XY square pyramid of five spins with a mode that stretches one bond and shortens another

With Pauli matrices X, Y, Z, and no cut-off on the quanta, whose energy is the unit,
H = h + a†a + gV(a + a†), g = 0.3,
h = X₁ + X₂ + X₃ + X₄ + X₅ + X₁X₂ + Y₁Y₂ + X₁X₃ + Y₁Y₃ + X₁X₄ + Y₁Y₄ + X₁X₅ + Y₁Y₅ + X₂X₃ + Y₂Y₃ + X₂X₅ + Y₂Y₅ + X₃X₄ + Y₃Y₄ + X₄X₅ + Y₄Y₅,
V = −X₁X₄ − Y₁Y₄ + X₄X₅ + Y₄Y₅.
Enclose the lowest energy E.

Bounds are rounded outwards (lower ones down, upper ones up). Gaps come from the printed numbers.

h has the lowest level −6.701. With |A|² = A†A, dropping |a + gV|² leaves h − 0.09V² ≥ −7.236, where
V² = 4 − 2(Z₁Z₄ + X₁X₅ + Y₁Y₅ + Z₄Z₅).
The bound ignores the commutators
C = [h, V] = −2i(Y₁Z₄ + Z₁Y₄ − Y₄Z₅ − Z₄Y₅) − 2i(Z₁X₂Y₄ − Z₁Y₂X₄ − X₁Y₃Z₄ + Y₁X₃Z₄ + Z₁X₃Y₄ − Z₁Y₃X₄ − X₁Y₄Z₅ + Y₁X₄Z₅ − Z₁X₄Y₅ + Z₁Y₄X₅ − X₂Y₄Z₅ + Y₂X₄Z₅ − X₃Z₄Y₅ + Y₃Z₄X₅) + 4i(X₁Z₄Y₅ − Y₁Z₄X₅),
D = [V, C] = −4(X₁ + X₅) − 8X₄ − 4(X₁X₂ + Y₁Y₂ + X₁X₃ + Y₁Y₃ + X₂X₅ + Y₂Y₅) − 8(X₁X₄ + Y₁Y₄ − Z₁Z₄ + X₁X₅ + Y₁Y₅ + X₃X₄ + Y₃Y₄ + X₄X₅ + Y₄Y₅ − Z₄Z₅) − 16Z₁Z₅ − 4(X₁Y₄Y₅ − X₁Z₄Z₅ + Y₁Y₄X₅ − Z₁Z₄X₅) + 8Y₁X₄Y₅ + 4(X₁X₂Z₄Z₅ + Y₁Y₂Z₄Z₅ + Z₁X₂Z₄X₅ + Z₁Y₂Z₄Y₅ − X₁X₃Y₄Y₅ − X₁Y₃X₄Y₅ − Y₁X₃Y₄X₅ − Y₁Y₃X₄X₅ + Z₁X₃Z₄X₅ + Z₁Y₃Z₄Y₅) + 8(X₁Y₃Y₄X₅ + Y₁X₃X₄Y₅),
C†C = 104 + 24(X₁ + X₃ + X₅) + 16X₂ + 8(X₁X₂ + Y₁Y₂ − Z₁Z₃ − Z₁Z₄ + X₂X₃ + Y₂Y₃ + X₂X₅ + Y₂Y₅ − Z₃Z₄ − Z₃Z₅ − Z₄Z₅) + 16(X₁X₃ + Y₁Y₃ − X₁X₅ − Z₂Z₄ + Y₄Y₅) + 32X₁X₄ + 24(Y₁Y₄ − Y₁Y₅ + X₃X₅ + Y₃Y₅ + X₄X₅) − 56Z₁Z₅ + 8(X₁X₂X₄ + X₁Y₂Y₄ + X₁Y₃Y₄ + Y₁Y₃X₄ + X₁Y₃Y₅ + Y₁Y₃X₅ − Z₁X₃Z₅ + X₁Y₄Y₅ − X₁Z₄Z₅ + Y₁Y₄X₅ − Z₁Z₄X₅ + X₂X₄X₅ + Y₂Y₄X₅ + X₃X₄X₅ + Y₃X₄Y₅) − 16(Z₁X₂Z₅ − X₁X₃X₄ + Y₁X₃Y₅ − Z₁X₄Z₅) + 48X₁X₄X₅ + 32Y₁X₄Y₅ + 8(X₁X₂X₃X₄ + X₁Y₂X₃Y₄ + Y₁X₂Y₃X₄ + Y₁Y₂Y₃Y₄ − Z₁X₂X₃Z₅ − Z₁Y₂Y₃Z₅ − X₁X₂Z₄Z₅ − Y₁Y₂Z₄Z₅ − Z₁X₂Z₄X₅ − Z₁Y₂Z₄Y₅ + X₁X₃Y₄Y₅ − X₁X₃Z₄Z₅ + X₁Y₃X₄Y₅ + Y₁X₃Y₄X₅ + Y₁Y₃X₄X₅ − Y₁Y₃Z₄Z₅ − Z₁Z₃X₄X₅ − Z₁Z₃Y₄Y₅ + X₂X₃X₄X₅ + X₂Y₃X₄Y₅ + Y₂X₃Y₄X₅ + Y₂Y₃Y₄Y₅) + 32(X₁X₂X₄X₅ + X₁Y₂Y₄X₅ + Y₁X₂X₄Y₅ + Y₁Y₂Y₄Y₅ + X₁X₃X₄X₅ + Y₁Y₃Y₄Y₅) + 16(Z₁Z₂Z₄Z₅ + X₁Y₃Y₄X₅ + Y₁X₃X₄Y₅ + Z₁X₃X₄Z₅ + Z₁Y₃Y₄Z₅).

Eigenstates have ⟨[H, Va]⟩ = ⟨(C − V)a − gV²⟩ = 0. Adding cg times this and its adjoint turns the square into |a + g(1 − c)V − gcC|², and leaves h − g²[(1 + c²)V² − c(1 − c)D + c²C†C]. Its lowest level, a lower bound on E for any c, is at least −7.146 at c = 0.03, −7.112 at 0.05, −7.105 at 0.1, −7.205 at 0.15 and −7.431 at 0.2 (near the best of eleven values tried, 10 ms in all). For c = 0.1 the operator is
h − 0.0909V² + 0.0081D − 0.0009C†C.

The adiabatic bound works with the coordinate q = (a + a†)/2 instead. The zero-point energy of an oscillator of frequency κ gives a†a ≥ (1 − κ²)q² − (1 − κ)/2, and what is left can be minimized at each q. The lowest level of h + 0.6qV is concave in q, so it lies above its chords, and its slope is at most 1.74 in size. At q = −1.2, −1, …, 1.2 it is at least −7.445, −7.224, −7.023, −6.848, −6.709, −6.63, −6.701, −6.905, −7.144, −7.397, −7.66, −7.931, −8.209. With κ = 0.4 the worst piece is −6.608 − 1.315q + 0.84q² − 0.3, at q ≈ 0.783, so E ≥ −7.423. A finer and wider grid gives −7.423 at κ = 0.4, and a coherent state at q = 0.65 gives E ≤ −7.039.

Ritz gives −6.958 with 1 quantum, −7.038 with 2 and −7.06219 with 4. From below, E ≥ x if every 32×32 pivot Fₙ = h + n − x − (n + 1)g²VFₙ₊₁⁻¹V is positive, where a completed square shows Fₙ ≥ n/2 for large n. With that and Ritz at 16 quanta, E is in [−7.0628091, −7.0628090] (50 ms). Relative to the shift from h's level (≈ 0.362) the gaps are 48% (square), 12% (commutator) and 100% (adiabatic).

uncertified means | h | V² | D | C†C
lowest level at c = 0 | −6.63 | 6.78 | 43.40 | 211.37
at c = 0.1 | −6.63 | 6.40 | 33.78 | 178.40
Ritz state, with ⟨a†a⟩ ≈ 0.41 | −6.61 | 6.44 | 33.79 | 179.54

As g varies, with the lower bounds on the left:
g | square | commutator (c) | adiabatic (κ) | E | coherent state
0.075 | −6.730 | −6.722 (0.1) | −6.828 (0.85) | [−6.719, −6.718] | −6.712
0.15 | −6.819 | −6.788 (0.1) | −6.989 (0.7) | [−6.776, −6.775] | −6.759
0.225 | −6.982 | −6.911 (0.1) | −7.184 (0.55) | [−6.886, −6.885] | −6.864
0.3 | −7.236 | −7.105 (0.1) | −7.423 (0.4) | [−7.063, −7.062] | −7.039
0.45 | −8.047 | −7.736 (0.05) | −8.092 (0.2) | [−7.668, −7.667] | −7.641
0.6 | −9.241 | −8.710 (0.05) | −9.112 (0.1) | [−8.660, −8.659] | −8.637